Ising model on the square bilayer, with J₁, J₁′, J₂′ and J₃

The infinite square bilayer consists of the integer points (x, y, z) with z = 0 or 1, with metric R² = x² + y² + z². Each site has a spin σ = ±1, and H = Σ J σᵢσⱼ, counting each pair once, with couplings labelled by symmetry class.

class | R² | example | pairs per site
1 | 1 | (0,0,0) to (1,0,0), Δz = 0 | 2
1′ | 1 | (0,0,0) to (0,0,1), Δz = ±1 | 1/2
2′ | 2 | (0,0,0) to (1,1,0), Δz = 0 | 2
3 | 3 | (0,0,0) to (1,1,1) | 2

Bound the ground-state energy per site, E₀, for (J₁, J₁′, J₂′, J₃) = (−3, −3, 2, −1), (1, 1, 1, 1) and (−5, −2, 1, 1).

With spatial averages C = ⟨σᵢσⱼ⟩, the energy per site is E = 2J₁C₁ + (1/2)J₁′C₁′ + 2J₂′C₂′ + 2J₃C₃. An inequality that holds in every state of a small cluster can be averaged over all the cluster's symmetry images. That makes it a linear constraint on these moments in any configuration, periodic or not. Below, a, b, c, … are the values on a cluster's sites, in order, and brackets give the classes of their pairs. Each step adds a constraint that the last optimum violates, and minimizes E again. The steps were picked from a wider search, with the final certificate known.

For (−3, −3, 2, −1), E = −6C₁ − (3/2)C₁′ + 4C₂′ − 2C₃. Term by term, E ≥ −27/2 at the moments (C₁, C₁′, C₂′, C₃) = (1, 1, −1, 1).
On the right triangle a (0,0,0), b (1,0,0), c (0,1,0) [ab, ac in class 1; bc in 2′], ⟨(b+c−a)²⟩ = 3 − 4C₁ + 2C₂′ ≥ 1, as the sum is odd, so L₁ = 1 − 2C₁ + C₂′ ≥ 0. It was −2 at the last optimum; now linear programming gives E ≥ −15/2 at (0, 1, −1, 1).
On the right triangle a (0,0,0), b (1,1,0), c (0,0,1) [ac in 1′; ab in 2′; bc in 3], (a+b−c)² ≥ 1 gives L₂ = 1 − C₁′ + C₂′ − C₃ ≥ 0. It was −2; now E ≥ −11/2 at (1, 1, 1, 1).
The certificate is E + 11/2 = 3L₁ + L₂ + (1/2)(1 − C₁′) + (1 − C₃), in which no term is negative. From above, a search of periodic cells suggests σ = +1 everywhere. Per cell 0 of 4, 0 of 1, 0 of 4 and 0 of 4 pairs are antiparallel, which matches the optimum, so E₀ = −11/2.
Relative to the ordering energy (a uniformly random configuration’s energy minus this one’s), 11/2, the gap went 145%, 36%, 0, and dropping one constraint reopens it to 91% (L₁) or 36% (L₂). For general couplings the multipliers are −J₁ on L₁, J₁ + 2J₂′ on L₂, (−2J₁ − J₁′ − 4J₂′)/2 on (1 − C₁′) and −J₁ − 2J₂′ − 2J₃ on (1 − C₃). Varying J₁′ alone, the proof holds for J₁′ ≤ −2. Above −2 the structure is beaten by σ = −1 only where y + z ≡ 0 mod 2 (4-site cell), with moments (0, −1, −1, 1).

For (1, 1, 1, 1), E = 2C₁ + (1/2)C₁′ + 2C₂′ + 2C₃. With L₁ and L₂, E ≥ −13/2 at (−1, −1, −1, −1).
On the sites of L₁, (a+b+c)² ≥ 1 gives L₃ = 1 + 2C₁ + C₂′ ≥ 0. It was −2; now E ≥ −9/2 at (0, −1, −1, −1).
On the sites of L₂, (a+b+c)² ≥ 1 gives L₄ = 1 + C₁′ + C₂′ + C₃ ≥ 0. It was −2; now E ≥ −7/2 at (0, 1, −1, −1).
The certificate is E + 7/2 = L₃ + (1/2)L₄ + (1/2)(1 + C₂′) + (3/2)(1 + C₃). Take σ = −1 only where y ≡ 0 mod 2 (4-site cell). Per cell 4 of 8, 0 of 2, 8 of 8 and 8 of 8 pairs are antiparallel, which matches the optimum, so E₀ = −7/2.
Relative to the ordering energy, 7/2, the gap went 86%, 29%, 0, and dropping one constraint reopens it to 57% (L₃) or 29% (L₄). For general couplings the multipliers are J₁ on L₃, J₁′/2 on L₄, (4J₂′ − 2J₁ − J₁′)/2 on (1 + C₂′) and (4J₃ − J₁′)/2 on (1 + C₃). Varying J₃ alone, the proof holds for J₃ ≥ 1/4. Below 1/4 the structure is beaten by σ = −1 only where y + z ≡ 0 mod 2 (4-site cell), with moments (0, −1, −1, 1).

For (−5, −2, 1, 1), E = −10C₁ − C₁′ + 2C₂′ + 2C₃. With L₁ to L₄, E ≥ −11 at (1, 1, 1, −1).
On the sites of L₂, (b+c−a)² ≥ 1 gives L₅ = 1 − C₁′ − C₂′ + C₃ ≥ 0. It was −2; now E ≥ −9 at (1, −1, 1, −1).
The certificate is E + 9 = 3L₁ + L₅ + 4(1 − C₁) + (1 + C₃). Take σ = −1 only where z ≡ 0 mod 2 (2-site cell). Per cell 0 of 4, 1 of 1, 0 of 4 and 4 of 4 pairs are antiparallel, which matches the optimum, so E₀ = −9.
Relative to the ordering energy, 9, the gap went 22%, 0, and dropping one constraint reopens it to 67% (L₁) or 22% (L₅). As C₁′ = −1 − L₁ − L₅ + 2(1 − C₁) + (1 + C₃), and C₁′ ≥ −1 always, any configuration within ε of E₀ has −1 ≤ C₁′ ≤ −1 + ε.

The searches whose results were kept took 0.5 s.